Bounding H² instead of H: the transverse-field Ising model on an open chain of four sites

Each site has a spin ½ with Pauli matrices X, Y, Z, and a string is a product of these. Enclose the lowest eigenvalue E₀ of
  (a) H = 4Z₁Z₂ + 3Z₂Z₃ + 4Z₃Z₄ − 2X₁ − X₂ − X₃ − 2X₄
  (b) H = 4Z₁Z₂ + 4Z₂Z₃ + 4Z₃Z₄ − X₁ − X₂ − X₃ − X₄
  (c) H = −Z₁Z₂ + 2Z₂Z₃ − Z₃Z₄ − 5X₁ − 3X₂ − 3X₃ − 5X₄

Bounds are rounded outwards (lower ones down, upper ones up). Percentages come from the rounded numbers as printed.

(a) A sum Σ aP of mutually anticommuting strings squares to Σ a², so it is at least −√(Σ a²). Splitting the terms into such groups,
  −2X₁ + 4Z₁Z₂ ≥ −√(4 + 16) = −2√5
  −X₃ + 3Z₂Z₃ ≥ −√(1 + 9) = −√10
  −2X₄ + 4Z₃Z₄ ≥ −√(4 + 16) = −2√5
  −X₂ ≥ −1
and E₀ ≥ −1 − 4√5 − √10 ≥ −13.1066.

In H², only commuting pairs leave cross terms:
  2(4Z₁Z₂)(3Z₂Z₃) = 24Z₁Z₃
  2(4Z₁Z₂)(4Z₃Z₄) = 32Z₁Z₂Z₃Z₄
  2(4Z₁Z₂)(−X₃) = −8Z₁Z₂X₃
  2(4Z₁Z₂)(−2X₄) = −16Z₁Z₂X₄
  2(3Z₂Z₃)(4Z₃Z₄) = 24Z₂Z₄
  2(3Z₂Z₃)(−2X₁) = −12X₁Z₂Z₃
  2(3Z₂Z₃)(−2X₄) = −12Z₂Z₃X₄
  2(4Z₃Z₄)(−2X₁) = −16X₁Z₃Z₄
  2(4Z₃Z₄)(−X₂) = −8X₂Z₃Z₄
  2(−2X₁)(−X₂) = 4X₁X₂
  2(−2X₁)(−X₃) = 4X₁X₃
  2(−2X₁)(−2X₄) = 8X₁X₄
  2(−X₂)(−X₃) = 2X₂X₃
  2(−X₂)(−2X₄) = 4X₂X₄
  2(−X₃)(−2X₄) = 4X₃X₄
So H² = 51 + 24Z₁Z₃ + 32Z₁Z₂Z₃Z₄ − 8Z₁Z₂X₃ − 16Z₁Z₂X₄ + 24Z₂Z₄ − 12X₁Z₂Z₃ − 12Z₂Z₃X₄ − 16X₁Z₃Z₄ − 8X₂Z₃Z₄ + 4X₁X₂ + 4X₁X₃ + 8X₁X₄ + 2X₂X₃ + 4X₂X₄ + 4X₃X₄.

Grouping again,
  4X₁X₃ − 8Z₁Z₂X₃ ≤ √(16 + 64) = 4√5
  24Z₁Z₃ + 8X₁X₄ − 16X₁Z₃Z₄ ≤ √(576 + 64 + 256) = 8√14
  −12X₁Z₂Z₃ − 16Z₁Z₂X₄ + 32Z₁Z₂Z₃Z₄ ≤ √(144 + 256 + 1024) = 4√89
  4X₂X₄ − 8X₂Z₃Z₄ ≤ √(16 + 64) = 4√5
  4X₃X₄ − 12Z₂Z₃X₄ + 24Z₂Z₄ ≤ √(16 + 144 + 576) = 4√46
  4X₁X₂ + 2X₂X₃ ≤ 6 (term by term)
Thus H² ≤ 57 + 8√5 + 8√14 + 4√46 + 4√89 and E₀ ≥ −13.0264.

For an upper bound, take these blocks side by side (unnormalized, with Z = 1 on ↑):
  4|↑↓⟩ + |↓↓⟩ on sites 1 and 2, with ⟨X₁⟩ = 8/17, ⟨X₂⟩ = 0, ⟨Z₂⟩ = −1, ⟨Z₁Z₂⟩ = −15/17
  |↑↑⟩ + 4|↑↓⟩ on sites 3 and 4, with ⟨X₃⟩ = 0, ⟨Z₃⟩ = 1, ⟨X₄⟩ = 8/17, ⟨Z₃Z₄⟩ = −15/17
A term's mean is the product of its parts' means in the blocks. This gives ⟨H⟩ = 4·(−15/17) + 3·(−1) + 4·(−15/17) − 2·(8/17) − 2·(8/17) = −203/17 ≤ −11.9411.

Hence −13.0264 ≤ E₀ ≤ −11.9411, a gap of 9.1% of the trial energy's depth below the spectrum's mean (at 0). Numerically (uncertified) E₀ ≈ −12.1822, so the lower bound has 78% of the slack.

(b) Grouping the terms,
  −X₂ + 4Z₁Z₂ ≥ −√(1 + 16) = −√17
  −X₃ + 4Z₂Z₃ ≥ −√(1 + 16) = −√17
  −X₄ + 4Z₃Z₄ ≥ −√(1 + 16) = −√17
  −X₁ ≥ −1
and E₀ ≥ −1 − 3√17 ≥ −13.3694.

The cross terms are
  2(4Z₁Z₂)(4Z₂Z₃) = 32Z₁Z₃
  2(4Z₁Z₂)(4Z₃Z₄) = 32Z₁Z₂Z₃Z₄
  2(4Z₁Z₂)(−X₃) = −8Z₁Z₂X₃
  2(4Z₁Z₂)(−X₄) = −8Z₁Z₂X₄
  2(4Z₂Z₃)(4Z₃Z₄) = 32Z₂Z₄
  2(4Z₂Z₃)(−X₁) = −8X₁Z₂Z₃
  2(4Z₂Z₃)(−X₄) = −8Z₂Z₃X₄
  2(4Z₃Z₄)(−X₁) = −8X₁Z₃Z₄
  2(4Z₃Z₄)(−X₂) = −8X₂Z₃Z₄
  2(−X₁)(−X₂) = 2X₁X₂
  2(−X₁)(−X₃) = 2X₁X₃
  2(−X₁)(−X₄) = 2X₁X₄
  2(−X₂)(−X₃) = 2X₂X₃
  2(−X₂)(−X₄) = 2X₂X₄
  2(−X₃)(−X₄) = 2X₃X₄
So H² = 52 + 32Z₁Z₃ + 32Z₁Z₂Z₃Z₄ − 8Z₁Z₂X₃ − 8Z₁Z₂X₄ + 32Z₂Z₄ − 8X₁Z₂Z₃ − 8Z₂Z₃X₄ − 8X₁Z₃Z₄ − 8X₂Z₃Z₄ + 2X₁X₂ + 2X₁X₃ + 2X₁X₄ + 2X₂X₃ + 2X₂X₄ + 2X₃X₄.

Grouping again,
  2X₂X₃ + 32Z₂Z₄ − 8X₂Z₃Z₄ ≤ √(4 + 1024 + 64) = 2√273
  −8Z₁Z₂X₃ + 32Z₁Z₃ + 2X₁X₄ ≤ √(64 + 1024 + 4) = 2√273
  −8X₁Z₂Z₃ + 2X₂X₄ − 8Z₁Z₂X₄ ≤ √(64 + 4 + 64) = 2√33
  −8Z₂Z₃X₄ − 8X₁Z₃Z₄ + 32Z₁Z₂Z₃Z₄ ≤ √(64 + 64 + 1024) = 24√2
  2X₁X₂ + 2X₁X₃ + 2X₃X₄ ≤ 6 (term by term)
Thus H² ≤ 58 + 24√2 + 2√33 + 4√273 and E₀ ≥ −13.0201.

For an upper bound, take these blocks side by side:
  |↑↑⟩ + 7|↓↑⟩ on sites 1 and 2, with ⟨X₁⟩ = 7/25, ⟨X₂⟩ = 0, ⟨Z₂⟩ = 1, ⟨Z₁Z₂⟩ = −24/25
  7|↓↑⟩ + |↓↓⟩ on sites 3 and 4, with ⟨X₃⟩ = 0, ⟨Z₃⟩ = −1, ⟨X₄⟩ = 7/25, ⟨Z₃Z₄⟩ = −24/25
This gives ⟨H⟩ = 4·(−24/25) + 4·(−1) + 4·(−24/25) − 7/25 − 7/25 = −12.24.

Hence −13.0201 ≤ E₀ ≤ −12.24, a gap of 6.4% of the trial energy's depth below the spectrum's mean (at 0). Numerically E₀ ≈ −12.3916, so the lower bound has 81% of the slack.

(c) Grouping the terms,
  −5X₁ − Z₁Z₂ ≥ −√(25 + 1) = −√26
  −3X₃ + 2Z₂Z₃ ≥ −√(9 + 4) = −√13
  −5X₄ − Z₃Z₄ ≥ −√(25 + 1) = −√26
  −3X₂ ≥ −3
and E₀ ≥ −3 − √13 − 2√26 ≥ −16.8036.

The cross terms are
  2(−Z₁Z₂)(2Z₂Z₃) = −4Z₁Z₃
  2(−Z₁Z₂)(−Z₃Z₄) = 2Z₁Z₂Z₃Z₄
  2(−Z₁Z₂)(−3X₃) = 6Z₁Z₂X₃
  2(−Z₁Z₂)(−5X₄) = 10Z₁Z₂X₄
  2(2Z₂Z₃)(−Z₃Z₄) = −4Z₂Z₄
  2(2Z₂Z₃)(−5X₁) = −20X₁Z₂Z₃
  2(2Z₂Z₃)(−5X₄) = −20Z₂Z₃X₄
  2(−Z₃Z₄)(−5X₁) = 10X₁Z₃Z₄
  2(−Z₃Z₄)(−3X₂) = 6X₂Z₃Z₄
  2(−5X₁)(−3X₂) = 30X₁X₂
  2(−5X₁)(−3X₃) = 30X₁X₃
  2(−5X₁)(−5X₄) = 50X₁X₄
  2(−3X₂)(−3X₃) = 18X₂X₃
  2(−3X₂)(−5X₄) = 30X₂X₄
  2(−3X₃)(−5X₄) = 30X₃X₄
So H² = 74 − 4Z₁Z₃ + 2Z₁Z₂Z₃Z₄ + 6Z₁Z₂X₃ + 10Z₁Z₂X₄ − 4Z₂Z₄ − 20X₁Z₂Z₃ − 20Z₂Z₃X₄ + 10X₁Z₃Z₄ + 6X₂Z₃Z₄ + 30X₁X₂ + 30X₁X₃ + 50X₁X₄ + 18X₂X₃ + 30X₂X₄ + 30X₃X₄.

Grouping again,
  30X₁X₃ + 6Z₁Z₂X₃ − 20Z₂Z₃X₄ ≤ √(900 + 36 + 400) = 2√334
  18X₂X₃ + 6X₂Z₃Z₄ ≤ √(324 + 36) = 6√10
  −4Z₁Z₃ + 50X₁X₄ + 10X₁Z₃Z₄ ≤ √(16 + 2500 + 100) = 2√654
  −20X₁Z₂Z₃ + 30X₂X₄ + 10Z₁Z₂X₄ ≤ √(400 + 900 + 100) = 10√14
  30X₃X₄ − 4Z₂Z₄ ≤ √(900 + 16) = 2√229
  30X₁X₂ + 2Z₁Z₂Z₃Z₄ ≤ 32 (term by term)
Thus H² ≤ 106 + 6√10 + 10√14 + 2√229 + 2√334 + 2√654 and E₀ ≥ −16.7438.

For an upper bound, take these blocks side by side:
  4|↑↑↑⟩ + 6|↑↑↓⟩ + 5|↑↓↑⟩ + 4|↑↓↓⟩ + 4|↓↑↑⟩ + 5|↓↑↓⟩ + 6|↓↓↑⟩ + 4|↓↓↓⟩ on sites 1, 2 and 3, with ⟨X₁⟩ = 92/93, ⟨X₂⟩ = ⟨X₃⟩ = 88/93, ⟨Z₃⟩ = 0, ⟨Z₁Z₂⟩ = 11/93, ⟨Z₂Z₃⟩ = −29/93
  |↑⟩ + |↓⟩ on site 4, with ⟨X₄⟩ = 1, ⟨Z₄⟩ = 0
This gives ⟨H⟩ = −11/93 + 2·(−29/93) − 5·(92/93) − 3·(88/93) − 3·(88/93) − 5 = −1522/93 ≤ −16.3655.

Hence −16.7438 ≤ E₀ ≤ −16.3655, a gap of 2.3% of the trial energy's depth below the spectrum's mean (at 0). Numerically E₀ ≈ −16.4533, so the lower bound has 77% of the slack.